A wire network of eight cells at flux 2/5 per square

· · 1 · · ·
· · 2 3 · ·
· · 4 3 3 5
6 6 6 6 3 ·
· · 7 8 8 ·

Equal digits mark the unit squares of one cell, and thin wires follow the cells' outlines. With f = 2/5 flux quanta per square, bound the lowest eigenvalue λ of (−i d/ds − a)², where a is the vector potential along a wire and junctions are Kirchhoff. In a superconductor, λ sets the Little–Parks shift of Tc.

Bounds are rounded outwards (lower ones down, upper ones up). Percentages come from the printed bounds.

From the picture's lower left corner, the junctions are at A(2, 4), B(3, 4), C(2, 3), D(3, 3), E(5, 3), F(2, 2), G(3, 2), H(5, 2), I(2, 1), J(3, 1), K(4, 1), L(5, 1), M(3, 0). A ring of length P whose flux is δ from an integer costs at least (2πδ/P)². Share out each wire's kinetic energy among rings:

cells enclosed | wires | P | flux | level | share | share×level ≥
1 | AB AB′ | 4 | 2/5 | π²/25 | 1/4 | 0.0986
2 | AB AC BD CD | 4 | 2/5 | π²/25 | 1/4 | 0.0986
3 | BD BE DG EH GK HL KL | 10 | 8/5 | 4π²/625 | 1/4 | 0.0157
4 | CD CF DG FG | 4 | 2/5 | π²/25 | 1/4 | 0.0986
5 | EH EH′ | 4 | 2/5 | π²/25 | 1/4 | 0.0986
6 | FG FI GK IJ JK | 10 | 8/5 | 4π²/625 | 1/4 | 0.0157
7 | IJ IM JM | 4 | 2/5 | π²/25 | 1/4 | 0.0986
8 | JK JM KL LM | 6 | 4/5 | π²/225 | 1/4 | 0.0109
3, 8 | BD BE DG EH GK HL JK JM LM | 14 | 12/5 | 4π²/1225 | 1/4 | 0.0080
6, 8 | FG FI GK IJ JM KL LM | 14 | 12/5 | 4π²/1225 | 1/4 | 0.0080
3, 6, 7, 8 | BD BE DG EH FG FI HL IM LM | 18 | 22/5 | 4π²/2025 | 1/4 | 0.0048
2, 3, 4, 5, 6 | AB AC BE CF EH′ FI HL IJ JK KL | 18 | 22/5 | 4π²/2025 | 1/4 | 0.0048

No wire's shares may exceed 1 in all, and each wire collects share×level from every ring through it. The phase θ is for later.

wire | cells beside it | ℓ | θ = 2πf∫x dy | share used | cost per probability
AB | 1, 2 | 1 | 0 | 3/4 | 0.0986 + 0.0986 + 0.0048 = 0.2020
AB′ | 1 | 3 | −4π/5 | 1/4 | 0.0986
AC | 2 | 1 | −8π/5 | 1/2 | 0.0986 + 0.0048 = 0.1034
BD | 2, 3 | 1 | −12π/5 | 1 | 0.0986 + 0.0157 + 0.0080 + 0.0048 = 0.1271
BE | 3 | 3 | −16π/5 | 1 | 0.0157 + 0.0080 + 0.0048 + 0.0048 = 0.0333
CD | 2, 4 | 1 | 0 | 1/2 | 0.0986 + 0.0986 = 0.1972
CF | 4 | 1 | −8π/5 | 1/2 | 0.0986 + 0.0048 = 0.1034
DG | 3, 4 | 1 | −12π/5 | 1 | 0.0157 + 0.0986 + 0.0080 + 0.0048 = 0.1271
EH | 3, 5 | 1 | −4π | 1 | 0.0157 + 0.0986 + 0.0080 + 0.0048 = 0.1271
EH′ | 5 | 3 | −24π/5 | 1/2 | 0.0986 + 0.0048 = 0.1034
FG | 4, 6 | 1 | 0 | 1 | 0.0986 + 0.0157 + 0.0080 + 0.0048 = 0.1271
FI | 6 | 5 | 0 | 1 | 0.0157 + 0.0080 + 0.0048 + 0.0048 = 0.0333
GK | 3, 6 | 2 | −16π/5 | 1 | 0.0157 + 0.0157 + 0.0080 + 0.0080 = 0.0474
HL | 3 | 1 | −4π | 1 | 0.0157 + 0.0080 + 0.0048 + 0.0048 = 0.0333
IJ | 6, 7 | 1 | 0 | 1 | 0.0157 + 0.0986 + 0.0080 + 0.0048 = 0.1271
IM | 7 | 2 | −8π/5 | 1/2 | 0.0986 + 0.0048 = 0.1034
JK | 6, 8 | 1 | 0 | 1 | 0.0157 + 0.0109 + 0.0080 + 0.0048 = 0.0394
JM | 7, 8 | 1 | −12π/5 | 1 | 0.0986 + 0.0109 + 0.0080 + 0.0080 = 0.1255
KL | 3, 8 | 1 | 0 | 1 | 0.0157 + 0.0109 + 0.0080 + 0.0048 = 0.0394
LM | 8 | 3 | −4π | 1 | 0.0109 + 0.0080 + 0.0080 + 0.0048 = 0.0317

The cheapest wire bounds the whole, so λ ≥ 0.0317, set by LM. From above, London's trial state has constant modulus. If its phase winds (0, 1, 2, 0, 0, 2, 0, 1) times around the cells, its loop currents 2πj obey Kirchhoff's equations, with lengths as resistances and winding − flux as the source:

4j₁ − j₂ = −2/5
−j₁ + 4j₂ − j₃ − j₄ = 1 − 2/5
−j₂ + 10j₃ − j₄ − j₅ − 2j₆ − j₈ = 2 − 8/5
−j₂ − j₃ + 4j₄ − j₆ = −2/5
−j₃ + 4j₅ = −2/5
−2j₃ − j₄ + 10j₆ − j₇ − j₈ = 2 − 8/5
−j₆ + 4j₇ − j₈ = −2/5
−j₃ − j₆ − j₇ + 6j₈ = 1 − 4/5

Thus j ≈ (−0.0660, 0.1361, 0.0526, −0.0424, −0.0869, 0.0418, −0.0807, 0.0356), and Σj×(right side) ≈ 0.2369. Times 4π², over the total length 34, this gives λ ≤ 0.2751. The windings (1, 0, 2, 0, 0, 2, 0, 1) give the next-lowest value, 0.2945.

Solving on each wire gives an exact count. The levels below k² number Σ⌊kℓ/π⌋ plus the negative pivots of the Hermitian matrix with diagonal Σ cot kℓ and off-diagonals −Σexp(iθ)/sin kℓ.

Here every kℓ is below π, so only the pivots count.

k | pivots, A to M | count
0.4061 | 5.02, 4.75, 5.53, 4.85, 2.76, 2.81, 2.64, 3.86, 2.07, 3.87, 3.57, 1.62, 0.0016 | 0
0.4062 | 5.02, 4.75, 5.53, 4.85, 2.76, 2.81, 2.64, 3.86, 2.06, 3.87, 3.57, 1.61, −0.0043 | 1

The count gives 0.164917 ≤ λ ≤ 0.164999. The rings reach 19% of that upper bound, and London's exceeds it by 67%.

The three methods at this and other fields:

flux f | rings' bound, best shares | λ | London's bound | windings
1/20 | 0.0162 | 0.0312 to 0.0313 | 0.0322 | (0, 0, 0, 0, 0, 0, 0, 0)
1/10 | 0.0339 | 0.0635 to 0.0636 | 0.0763 | (0, 0, 1, 0, 0, 0, 0, 0)
1/5 | 0.0262 | 0.101 to 0.102 | 0.119 | (0, 0, 1, 0, 0, 1, 0, 0)
3/10 | 0.0456 | 0.141 to 0.142 | 0.236 | (0, 0, 2, 0, 0, 1, 0, 1)
2/5 | 0.0342 | 0.164917 to 0.164999 | 0.276 | (0, 1, 2, 0, 0, 2, 0, 1)
1/2 | 0.0512 | 0.165 to 0.166 | 0.317 | (0, 1, 2, 0, 1, 2, 1, 1)